A correlation in the Ising antiferromagnet in a field on the square-kagome lattice

The infinite square-kagome lattice has sites A to F in each cell (x,y). The bonds are A–B, A–C, A–D, A–F(0,−1), B–C(1,0), B–E, B–F(0,−1), C–D, C–E(−1,0), D–E, D–F, E–F and their translates, where a bare letter means cell 0. Each site has a spin + or −, and δᵢⱼ is 1 for equal spins and 0 otherwise, while uᵢ is 1 for + and 0 for −. The Boltzmann weight has a factor (3/4)^δᵢⱼ for each bond and (3/2)^uᵢ for each site. Up to a shift of the energy's zero, that is H = −ΣJσᵢσⱼ − hΣσᵢ with βJ = −0.144 and βh = 0.203. Bound ⟨δᵢⱼ⟩ on sites D and F, averaged over the lattice's symmetries, in any periodic Gibbs state.

Bounds are rounded outwards (lower ones down, upper ones up), and the gaps between them come from the printed numbers.

Averaging over lattice symmetries keeps a state Gibbs. In a Gibbs state any finite set of free sites has Boltzmann probabilities given its boundary (the Dobrushin–Lanford–Ruelle equations), but the boundary's distribution is unknown. So any quantity's average lies between its least and greatest conditional mean, and terms that average to zero by symmetry may be added to it first. The tables give these conditional means, with one boundary state for each distinct row of means, and in each ⟨X⟩ is the wanted average.

Let site 0 = A be free, with the boundary 1 = B, 2 = C, 3 = D, 4 = F(0,−1). Take X = (δ₀₂ + δ₀₄)/2, Y = (δ₁₄ + δ₂₃)/2, V = u₀ and W = (u₁ + u₃)/2. By symmetry ⟨X⟩ = ⟨Y⟩ and ⟨V⟩ = ⟨W⟩.
boundary | odds +:− | X | Y | V | W | X − (1/10)(X − Y) + (1/10)(V − W) | X − (1/15)(X − Y) − (1/18)(V − W)
++++ | 243:512 | 243/755 | 1 | 243/755 | 1 | 0.322 | 0.405
+++− | 27:32 | 1/2 | 1/2 | 27/59 | 1 | 0.446 | 563/1062
++−+ | 27:32 | 27/59 | 1/2 | 27/59 | 1/2 | 0.458 | 0.463
++−− | 3:2 | 1/2 | 0 | 3/5 | 1/2 | 0.460 | 0.461
+−+− | 3:2 | 2/5 | 0 | 3/5 | 1 | 0.320 | 0.396
+−−+ | 3:2 | 1/2 | 1 | 3/5 | 1/2 | 0.560 | 0.528
+−−− | 8:3 | 3/11 | 1/2 | 8/11 | 1/2 | 7/22 | 0.275
−+−+ | 3:2 | 3/5 | 0 | 3/5 | 0 | 0.600 | 0.527
−+−− | 8:3 | 1/2 | 1/2 | 8/11 | 0 | 0.573 | 0.460
−−−− | 128:27 | 27/155 | 1 | 128/155 | 0 | 0.339 | 0.183
X − (1/10)(X − Y) + (1/10)(V − W) is least at +−−−, so ⟨X⟩ ≥ 7/22. X − (1/15)(X − Y) − (1/18)(V − W) is greatest at +++−, so ⟨X⟩ ≤ 563/1062.

Let site 0 = C be free, with the boundary 1 = A, 2 = B(−1,0), 3 = D, 4 = E(−1,0). Take X = (δ₀₁ + δ₀₂ + δ₀₃ + δ₀₄)/4.
boundary | odds +:− | X
++++ | 243:512 | 243/755
+++− | 27:32 | 113/236
++−− | 3:2 | 1/2
+−−− | 8:3 | 17/44
−−−− | 128:27 | 27/155
X is least at −−−−, so ⟨X⟩ ≥ 27/155. X is greatest at ++−−, so ⟨X⟩ ≤ 1/2.

Let sites 0 = A and 1 = C be free, with the boundary 2 = B, 3 = D, 4 = F(0,−1), 5 = B(−1,0), 6 = E(−1,0). Take X = δ₀₁, Y = u₀, V = u₃ and W = δ₁₅. By symmetry ⟨Y⟩ = ⟨V⟩ and ⟨X⟩ = ⟨W⟩.
boundary | odds ++:+−:−+:−− | X | Y | V | W | X − (1/20)(Y − V) − (1/26)(X − W) | X − (1/14)(Y − V) − (1/6)(X − W)
+++++ | 6561:13824:13824:16384 | 0.45352 | 0.40292 | 1 | 0.40292 | 0.481 | 0.48774
++++− | 729:864:1536:1024 | 0.422 | 0.384 | 1 | 0.545 | 0.458 | 0.487
+++−+ | 729:864:1536:1024 | 0.422 | 0.384 | 1 | 0.455 | 0.454 | 0.472
+++−− | 243:162:512:192 | 0.392 | 0.365 | 1 | 0.319 | 0.421 | 0.425
++−++ | 729:1536:864:1024 | 0.422 | 0.545 | 1 | 0.384 | 0.443 | 0.448
++−+− | 81:96:96:64 | 145/337 | 177/337 | 1 | 177/337 | 0.458 | 0.480
++−−+ | 81:96:96:64 | 145/337 | 177/337 | 1 | 160/337 | 0.456 | 0.472
++−−− | 27:18:32:12 | 39/89 | 45/89 | 1 | 30/89 | 0.459 | 0.457
+−+++ | 81:96:96:64 | 145/337 | 177/337 | 0 | 177/337 | 0.408 | 0.409
+−++− | 27:18:32:12 | 39/89 | 45/89 | 0 | 59/89 | 0.422 | 0.440
+−+−+ | 27:18:32:12 | 39/89 | 45/89 | 0 | 30/89 | 0.409 | 0.385
+−+−− | 216:81:256:54 | 270/607 | 297/607 | 0 | 135/607 | 0.412 | 0.373
+−−++ | 27:32:18:12 | 39/89 | 59/89 | 0 | 45/89 | 0.408 | 0.402
+−−+− | 12:8:8:3 | 15/31 | 20/31 | 0 | 20/31 | 0.458 | 0.465
+−−−+ | 12:8:8:3 | 15/31 | 20/31 | 0 | 11/31 | 0.447 | 0.416
+−−−− | 192:72:128:27 | 219/419 | 264/419 | 0 | 99/419 | 0.480 | 0.430
−+−++ | 243:512:162:192 | 0.39225 | 0.68079 | 1 | 0.36519 | 0.40717 | 0.411
−+−+− | 27:32:18:12 | 39/89 | 59/89 | 1 | 45/89 | 0.458 | 0.474
−+−−+ | 27:32:18:12 | 39/89 | 59/89 | 1 | 44/89 | 0.457 | 0.472
−+−−− | 12:8:8:3 | 15/31 | 20/31 | 1 | 11/31 | 0.497 | 0.4877
−−−++ | 216:256:81:54 | 270/607 | 472/607 | 0 | 297/607 | 0.408 | 0.397
−−−+− | 192:128:72:27 | 219/419 | 320/419 | 0 | 264/419 | 0.489 | 0.486
−−−−+ | 192:128:72:27 | 219/419 | 320/419 | 0 | 155/419 | 0.479 | 0.443
−−−−− | 1024:384:384:81 | 0.590 | 0.752 | 0 | 0.248 | 0.539 | 0.479
X − (1/20)(Y − V) − (1/26)(X − W) is least at −+−++, so ⟨X⟩ ≥ 0.4071. X − (1/14)(Y − V) − (1/6)(X − W) is greatest at +++++, so ⟨X⟩ ≤ 0.4878.

Using every such identity gives a linear program for the boundary states' probabilities. Each row below adds one set of free sites, which replaces any that it contains. Gaps are relative to |⟨δᵢⱼ⟩ − 1/2|, the distance from random states, which is 0.0520 at the last row's midpoint.
region added | unknowns | ⟨δᵢⱼ⟩ ≥ | ⟨δᵢⱼ⟩ ≤ | gap | time
each single site | 17 | 0.401 | 0.495 | 181% | 0.01 s
A, C | 32 | 0.432 | 0.461 | 56% | 0.01 s
A, B | 52 | 0.438 | 0.461 | 44% | 0.02 s
A, B, D | 52 | 0.438 | 0.461 | 44% | 0.02 s
B(−1,0), A, C | 56 | 0.441 | 0.456 | 29% | 0.02 s
A, B, D, E | 42 | 0.441 | 0.456 | 29% | 0.02 s
A, B, C, D, E | 56 | 0.442 | 0.454 | 23% | 0.02 s
A, B, C, D, E, C(1,0) | 60 | 0.443 | 0.454 | 21% | 0.03 s
F(0,−1), A, B, C, D, E, C(1,0) | 108 | 0.4467 | 0.4496 | 5.6% | 0.1 s
A, B, D, E, A(1,0), B(1,0), C(1,0), D(1,0) | 200 | 0.4472 | 0.4488 | 3.1% | 0.5 s

In row 9, the range is [0.4286, 0.4800] from one region and its own symmetries alone, [0.4441, 0.4512] with identities between single sites and [0.4466, 0.4496] with those between pairs. The largest shifts, in total variation, that each neighbour alone can cause in a site's distribution sum to as much as 4×42/295 ≈ 0.569, so Dobrushin's criterion proves the Gibbs state unique. With the weight (3/4)^(δᵢⱼ) changed to w^(δᵢⱼ), row 9 gives [0.3624, 0.3868] at w = 2/5, [0.4065, 0.4167] at w = 3/5, [0.4704, 0.4713] at w = 5/6 and [0.4925, 0.4928] at w = 10/11.